A two-dimensional donor in a disc with a magnetic field: Temple and Lehmann bounds

In effective atomic units, H = ½(−i∇ + A)² − 1/r acts in the 2D continuum region r < 8, with ψ = 0 at r = 8. The vector potential A_φ = 0.025r describes a uniform field B = 0.05. States go as e^(imφ). Enclose E, the lowest level with m = −3. Levels are counted within that sector.

Bounds, including intermediate ones, are rounded outwards (lower ones down, upper ones up). Gaps and percentages come from the printed numbers.

If E < ρ ≤ E₂, the second level, then (H − E)(H − ρ) ≥ 0. That gives Temple's E ≥ ⟨H⟩ − variance/(ρ − ⟨H⟩) whenever ⟨H⟩ < ρ. Here ½(m/r + A_φ)² = 4.5/r² − 0.075 + 0.0003125r². The terms −0.075 + 0.0003125r² are at least −0.075. Removing the wall at r = 8 lowers every level, to the Coulomb level n = 3 + 3/2 = 9/2, so E₂ ≥ −1²/(2·4.5²) − 0.075 ≥ −0.09970. A share 0.23 of the kinetic energy holds −1/r above its level n = 7/2, −(2/49)/0.23. The other 0.77 sees the empty cavity, whose second level exceeds 0.7443, so E₂ ≥ 0.77·0.7443 − (2/49)/0.23 − 0.075 ≥ 0.3206. The tangent 1/r ≤ (63/32)/r² + 8/63 turns the empty cavity's Bessel order 3 into 9/4. That function's second positive zero exceeds 8.757, so E₂ ≥ 8.757²/128 − 8/63 − 0.075 ≥ 0.3971. Rounding down, take ρ = 0.39.

Put r = 8x and write the radial function as r³ f(x). On 0 < x < 1,
  Hf = [−25x f″ − 175f′ − (400 + 240x − 64x³)f]/(3200x).
The measure is x⁷ dx, and f needs f(1) = 0. The first three basis functions are
  f₁ = 1 − x,  Hf₁ = −(9/128)/x + 1/20 + (3/40)x + (1/50)x² − (1/50)x³
  f₂ = x − x²,  Hf₂ = −(7/128)/x + (1/20)x + (3/40)x² + (1/50)x³ − (1/50)x⁴
  f₃ = x² − x³,  Hf₃ = −1/8 + (11/128)x + (1/20)x² + (3/40)x³ + (1/50)x⁴ − (1/50)x⁵
i, j | ⟨fᵢ, fⱼ⟩ | ⟨fᵢ, Hfⱼ⟩ | ⟨Hfᵢ, Hfⱼ⟩
1, 1 | 1/360 | 26833/88704000 | ≈2.19509673e-4
1, 2 | 1/495 | 851/2995200 | 2058233/7884800000
2, 2 | 1/660 | 64921/230630400 | ≈3.13625635e-4
1, 3 | 1/660 | 4993/19219200 | ≈2.91097145e-4
2, 3 | 1/858 | 76849/288288000 | ≈3.53032070e-4
3, 3 | 1/1092 | 49813/192192000 | ≈4.01486322e-4

Alone, f₁ has ⟨H⟩ = 26833/246400 ≈ 0.1089 and variance 0.067164. Subtracting 0.067164/0.2811 ≈ 0.239 gives E ≥ −0.131.
The 2×2 secular equation ε² − 0.723676ε + 0.0347118 ≈ 0 has roots 0.051653 and 0.67203 (rounded up), so E ≤ 0.051653. Lehmann's vector, which maximizes the Temple bound, is near
  f = 5f₁ − 4f₂ = 5 − 9x + 4x²,
  Hf = −(17/128)/x + 1/4 + (7/40)x − (1/5)x² − (9/50)x³ + (2/25)x⁴,
with ⟨H⟩ ≈ 0.05447 and variance 0.002020. Subtracting 0.002020/0.3355 ≈ 0.00602 gives E ≥ 0.04845.
The 3×3 secular equation ε³ − 2.10283ε² + 0.805614ε − 0.0348538 ≈ 0 has roots 0.049512, 0.43499 and 1.6184 (rounded up), so E ≤ 0.049512. Lehmann's vector is near
  f = 65f₁ − 92f₂ + 34f₃ = 65 − 157x + 126x² − 34x³,
  Hf = (59/128)/x − 1 + (1023/320)x − (39/10)x² − (59/100)x³ + (63/25)x⁴ − (17/25)x⁵,
with ⟨H⟩ ≈ 0.04956466 and variance 2.246e-5. Subtracting 2.246e-5/0.3404 ≈ 0.00006598 gives E ≥ 0.0494986.

More polynomials close the gap, which is given relative to Δ = E₂ − E ≈ 0.380:
functions | Ritz upper | Temple with Ritz's vector | Lehmann lower | gap/Δ | seconds
1 | 0.11 | −0.14 | −0.14 | 0.66 | 0.001
2 | 0.0517 | 0.0360 | 0.0484 | 0.0087 | 0.002
3 | 0.049512 | 0.049463 | 0.049499 | 3.4e-5 | 0.004
4 | 0.0495113 | 0.0494869 | 0.0495025 | 2.3e-5 | 0.004
6 | 0.0495099146 | 0.0495099072 | 0.0495099114 | 8.4e-9 | 0.009

The lower bound that each floor gives, with three functions (the last is min Hψ/ψ for a polynomial with one node):
floor | ρ | Lehmann
free atom | −0.0997 | no bound
shared kinetic energy | 0.3206 | 0.0494919
inverse-square tangent | 0.3971 | 0.0495009
local energy | 0.429 | 0.0495079
At ρ = 0.39, raising the lower bound from 0.049499 to 0.0495099114 closes 84% of the 3-function gap.

Local-energy bounds on the same level as the outer wall moves:
outer wall's r | lower | upper
5.6 | 0.29269 | 0.29270
7.2 | 0.10092 | 0.10093
8 | 0.04950 | 0.04951
10.4 | −0.03027 | −0.03026
The level crosses zero between r = 8 and 10.4.